Relaxation rate of a facilitated spin chain with a softened constraint

In equilibrium the sites of an infinite chain independently hold 0 or 1, with probabilities 1/3 and 2/3. Site i is redrawn at rate 1 if at least one of the sets {i − 1} and {i + 1, i + 2} holds only 1's, and at rate 1/10 otherwise. Bound the generator's gap Δ.

All bounds are rounded outwards (lower ones down, upper ones up). The percentage width comes from the printed bounds, as does the percentage after “at least”, which is rounded down.

Minus the generator is H = Σhᵢ, where hᵢ = g(1 − average over site i), and the rate g depends on the context, which is written with a dot for that site. Comparison with independent sites gives Δ ≥ 1/10.

On 2 free sites (in parentheses) between fixed ones, the nonzero blocks of H are
0(00,01,10,11)00 (and 1 more with this spectrum): [[4,−2,−2,0], [−1,3,0,−2], [−1,0,21,−20], [0,−1,−10,11]]/30, characteristic polynomial x(10x − 1)(100x² − 120x + 17), eigenvalues 0, 1/10, (6 − √19)/10, (6 + √19)/10
0(00,01,10,11)10: [[4,−2,−2,0], [−1,21,0,−20], [−1,0,21,−20], [0,−10,−10,20]]/30, characteristic polynomial x(10x − 7)(10x² − 15x + 2), eigenvalues 0, (15 − √145)/20, 7/10, (15 + √145)/20
0(00,01,10,11)11 (and 3 more with this spectrum): [[22,−20,−2,0], [−10,30,0,−20], [−1,0,21,−20], [0,−10,−10,20]]/30, eigenvalues 0, 1/2, 1, 8/5
1(00,01,10,11)11: [[4,−2,−2,0], [−1,3,0,−2], [−1,0,3,−2], [0,−1,−1,2]]/3, eigenvalues 0, 1 (×2), 2

On 3 free sites, the slowest blocks of H are
0(000,001,010,011,100,101,110,111)00 (and 1 more with this spectrum): [[6,−2,−2,0,−2,0,0,0], [−1,5,0,−2,0,−2,0,0], [−1,0,23,−20,0,0,−2,0], [0,−1,−10,31,0,0,0,−20], [−1,0,0,0,23,−2,−20,0], [0,−1,0,0,−1,22,0,−20], [0,0,−1,0,−10,0,31,−20], [0,0,0,−10,0,−10,−10,30]]/30, characteristic polynomial x(100x² − 180x + 59)(5000x⁵ − 19500x⁴ + 25250x³ − 13255x² + 2762x − 191), eigenvalues 0, 0.147, 0.225, (9 − √22)/10, 0.580, …
0(000,001,010,011,100,101,110,111)10: [[6,−2,−2,0,−2,0,0,0], [−1,23,0,−20,0,−2,0,0], [−1,0,23,−20,0,0,−2,0], [0,−10,−10,40,0,0,0,−20], [−1,0,0,0,23,−2,−20,0], [0,−1,0,0,−1,22,0,−20], [0,0,−1,0,−10,0,31,−20], [0,0,0,−10,0,−10,−10,30]]/30, eigenvalues 0, 0.197, 0.380, 0.579, 0.769, …

A short certificate, checked exactly, is M = 0.45{h₁,h₂} + 0.55{h₂,h₃} + {h₁,h₃} + ΣᵢΣ_P aᵢ(P) g(P) Pᵢ ≥ 0, where h = Σg(P) P, with one projector P for each context:
context | g | a₁, a₂, a₃ | g − Σa
0·00 | 1/10 | 0.07, −0.05, −0.15 | 0.23
0·01 | 1/10 | 0.22, −0.19, −0.16 | 0.23
0·10 | 1/10 | 0.11, −0.2, −0.04 | 0.23
0·11 | 1 | 0.49, 0.2, 0.08 | 0.23
1·00 | 1 | 0.04, 0.38, 0.35 | 0.23
1·01 | 1 | 0.1, 0.3, 0.37 | 0.23
1·10 | 1 | −0.15, 0.45, 0.47 | 0.23
1·11 | 1 | 0.3, 0.05, 0.42 | 0.23
The anticommutators have total weight 1 at each distance up to 2, as in H², and farther terms commute and have products ≥ 0. So the translates of M add up to at most H² − 0.23H, and Δ ≥ 0.23.

Upper bounds. A test function Σₓe^(ikx)uₓ gives Δ ≤ f/S, its Dirichlet form over its variance, per site. Below, [w] is 1 where the string w occurs and 0 elsewhere. For u = [000] at k = 0, f sums probability × rate × |change|² over one direction of each move that contributes: 00(1→0)00 2/243 × 1/30 × 9; 00(1→0)01 4/243 × 1/30 × 4; 00(1→0)10 4/243 × 1/30 × 1; 00(1→0)11 8/243 × 1/3 × 1; 10(1→0)00 4/243 × 1/30 × 4; 10(1→0)01 8/243 × 1/30 × 1; 1(1→0)00 4/81 × 1/3 × 1. S is the Fourier sum of the covariances at all distances, and both come from unrounded values. The best few distinct bounds from each length of string, with k the best multiple of π/2 or π/3 for each u:
u | mean | covariance at distance 0, 1, … | k | S | f | Δ ≤
[0] | 1/3 | 2/9 | 0 | 2/9 | 5/27 | 5/6
[00] | 1/9 | 8/81, 2/81 | 0 | 4/27 | 38/405 | 19/30
[01] | 2/9 | 14/81, −4/81 | π | 22/81 | 97/405 | 97/110
[000] | 1/27 | 26/729, 8/729, 2/729 | 0 | 46/729 | 131/3645 | 131/230
[101] | 4/27 | 92/729, −16/729, 8/729 | π | 140/729 | 584/3645 | 146/175
[0000] | 1/81 | 80/6561, 26/6561, 8/6561, 2/6561 | 0 | 152/6561 | 446/32805 | 223/380
[00000] | 1/243 | 242/59049, 80/59049, 26/59049, 8/59049, … | 0 | 158/19683 | 0.00508 | 0.633
[000000] | 1/729 | 0.00137, 0.000455, 80/531441, 26/531441, … | 0 | 0.002717 | 0.001875 | 0.691
Optimizing u on 2, 3, 7, 9 sites (2, 4, 64, 256 parameters, 0.4 s) gives Δ ≤ 0.631, 0.522, 0.4493, 0.4484 at k = 0.

Lower bounds. Let εₘ be the least nonzero level of m consecutive terms with the worst fixed boundary. Terms more than 2 apart commute, so their products are ≥ 0, and ‖h‖ ≤ 1. Squaring the block and adding its translates, as Knabe did, then gives Δ ≥ (mεₘ − 2²)/(m − 2), which no length below makes positive. More flexibly, a semidefinite program makes Σᵢⱼhᵢhⱼ/(m − |i − j|) − γΣhᵢ/m + Y⊗1 − 1⊗Y ≥ 0 on the block, where Y acts on the excited states of m − 1 terms, within each class of strings that they connect. Over all translates Y cancels and only distant products are missing, so H² ≥ γH and Δ ≥ γ.
m | largest matrix | εₘ ≥ | that boundary | unknowns in Y | γ | seconds
3 | 8 | 0.1468 | 0…00 | 48 | 0.287 | 0.04
4 | 16 | 0.1948 | 0…00 | 224 | 0.376 | 0.06
5 | 32 | 0.2379 | 0…00 | 960 | 0.423 | 0.3
6 | 64 | 0.2640 | 0…00 | 3968 | 0.4423 | 13
7 | 128 | 0.2705 | 0…00 | – | not run | 0.05
8 | 256 | 0.2713 | 0…00 | – | not run | 0.2

What mattered at m = 5. Each version of that inequality is limited by a worst block state (uncertified), whose products at distance 0, 1, … add up to about the best γ, in units of its energy. With Y = 0 it has 63, 19, 15, 3, <1% of its energy on successive terms, whereas Y forces equal shares.
version | % of its energy in the leading contexts | products by distance | γ
Y = 0 | 0·11: 50, 0·00: 13, 0·01: 13, 0·10: 9, the rest: 15 | 0.693, −0.205, −0.381, 0.015, 0.002 | 0.124
no products beyond distance 2 | 0·00: 75, 1·00: 14, 0·11: 6, 0·01: 3, the rest: 2 | 0.286, −0.066, 0.076 | 0.296
full | 0·00: 36, 1·00: 31, 0·11: 18, 0·01: 8, the rest: 7 | 0.588, −0.286, 0.034, 0.057, 0.031 | 0.423

So 0.4423 ≤ Δ ≤ 0.4484, a width of 1.4% of the upper bound. The level ε₈ ≤ 0.2714, with 45, 31, 15, 6, 2, 1, <1, ≈0% of its energy on successive terms (averaged over its degenerate states), lies at least 38% below Δ: the ends put it inside the bulk gap.